The ground-state spin of spins 1/2 and 1 on a truncated tetrahedron with capped hexagons

Sites 1, 2, 3, 4, 6, 7, 8, 9, 11, 12, 14, 16 have spin s = 1; sites 5, 10, 13, 15 have spin s = 1/2. H = Σ J Sᵢ·Sⱼ over 42 bonds:
J = 4 on the path 12–13–…–16, 1–5, 1–13, 2–10, 2–13, 3–5, 3–10, 4–5, 4–10, 5–6, 5–7, 5–8, 6–13, 7–15, 8–15, 9–10, 9–15, 10–11, 10–12, 11–15, 13–16
J = 3 on 1–2, 1–3, 1–6, 2–3, 2–12, 3–4, 4–8, 4–9, 6–7, 6–14, 7–8, 7–14, 8–9, 9–11, 11–12, 11–16, 12–16, 14–16
Without diagonalizing, which total spin from 0 to 14 has the least energy E(S)? M is the total Sᶻ.

Bounds are rounded outwards (lower ones down, upper ones up). Differences and the percentage come from the printed bounds.

Lieb–Mattis fails on the loop 1–2–3–1, with its 3 antiferromagnetic bonds. A best collinear state turns 2, 3, 4, 6, 8, 11, 12, 14 down and frustrates 14 bonds, for an energy −102 + 2×34 = −34 and |M| = 2. Others tie with it at |M| = 0 and 3. A matrix-product state certifies E(0) ≤ −63.193. Any sector with a lower bound above that is out.

Split H − 13.5M into solvable pieces and their symmetry images, whose minima add up to a lower bound. S(A) sums the spins on the sites A, and a ⊗ b → c gives the sizes of two spins and of their sum. M′ is a piece's own M:
  S₅·S(1,3,4,6,7,8) is least at 1/2 ⊗ 6 → 11/2: −3.5 [4 images]
  0.75 S(1,2,3)² − 4.5M′ is least at spin 2: 0.75×6 − 4.5×2 = −4.5; likewise S(4,8,9)², S(6,7,14)² and S(11,12,16)²
  0.75 S(1,2,13)² − 2.25M′ is least at spin 1/2: 0.75×0.75 − 2.25×(1/2) = −0.5625 [12 images]
  0.75 S(1,5,6)² − 2.25M′ is least at spin 1/2: 0.75×0.75 − 2.25×(1/2) = −0.5625 [12 images]
Bonds in several pieces get their full J: 2×1.5 = 3 on 1–2, 1–6; 2×1.5 + 1 = 4 on 1–5 (and bonds equivalent by symmetry). The pieces' fields total 4.5 + 4×2.25 = 13.5 on 1, 2, 3, 4, 6, 7, 8, 9, 11, 12, 14, 16; 6×2.25 = 13.5 on 5, 10, 13, 15. Subtract the squares' s(s+1) terms, 103.5. The sum is −4×3.5 − 4×4.5 − 12×0.5625 − 12×0.5625 − 103.5 = −149, so at M = S, E(S) ≥ −149 + 13.5S. That reaches −63.193 at S ≈ 6.36, and excludes S ≥ 7.

A moment bound minimizes ⟨H⟩ requiring only ⟨O†O⟩ ≥ 0 for spin polynomials O of a given degree (at degree 3, scalars and vectors on connected sites), and that S² acts as S(S+1) in the moments used. Optimality adds two facts about a sector's lowest state: ⟨[H, Sᵢ·Sⱼ×Sₖ]⟩ = 0, and ⟨[O, [H, O]]⟩ ≥ 0 for O = Σ c Sᵢ·Sⱼ. Certified bounds on E(S) (costs are for S = 0), with a dash where one wasn't run:
S | multiplets | degree 1 (9 moments, <0.1 s) ≥ | degree 2 (331, 0.5 s) ≥ | + optimality (331, 0.7 s) ≥ | + degree 3 (3511, 28 s) ≥ | trial ≤
0 | 57,346 | −88.501 | −68.467 | −68.043 | −65.947 | −63.193
1 | 155,469 | −90.925 | −67.735 | −67.410 | −65.635 | −62.687
2 | 211,391 | −91.114 | −65.866 | −65.525 | −63.920 | −61.143
3 | 217,504 | −90.001 | −62.744 | – | – | –
4 | 184,536 | −87.619 | −58.311 | – | – | –
5 | 133,001 | −83.981 | −52.534 | – | – | –
6 | 82,291 | −79.088 | −45.373 | – | – | –
The spins not listed are already excluded.

Degree 1 removes none; degree 2 removes S = 3 to 6; optimality removes none; degree 3 removes none. E(0) is enclosed to 2.754 (4.4% of 63.193). The bounds don't decide among S = 0, 1 and 2. The trial energy for S = 1 is 0.506 above that for 0, and E(1) is enclosed to 2.948.

Uncertified, symmetrized ⟨Sᵢ·Sⱼ⟩ at S = 0 in the last relaxation (trial state in brackets), for one bond of each symmetry class: −0.72 (−0.67) on 1–2, −0.21 (−0.19) on 1–5, −1.10 (−1.14) on 1–6.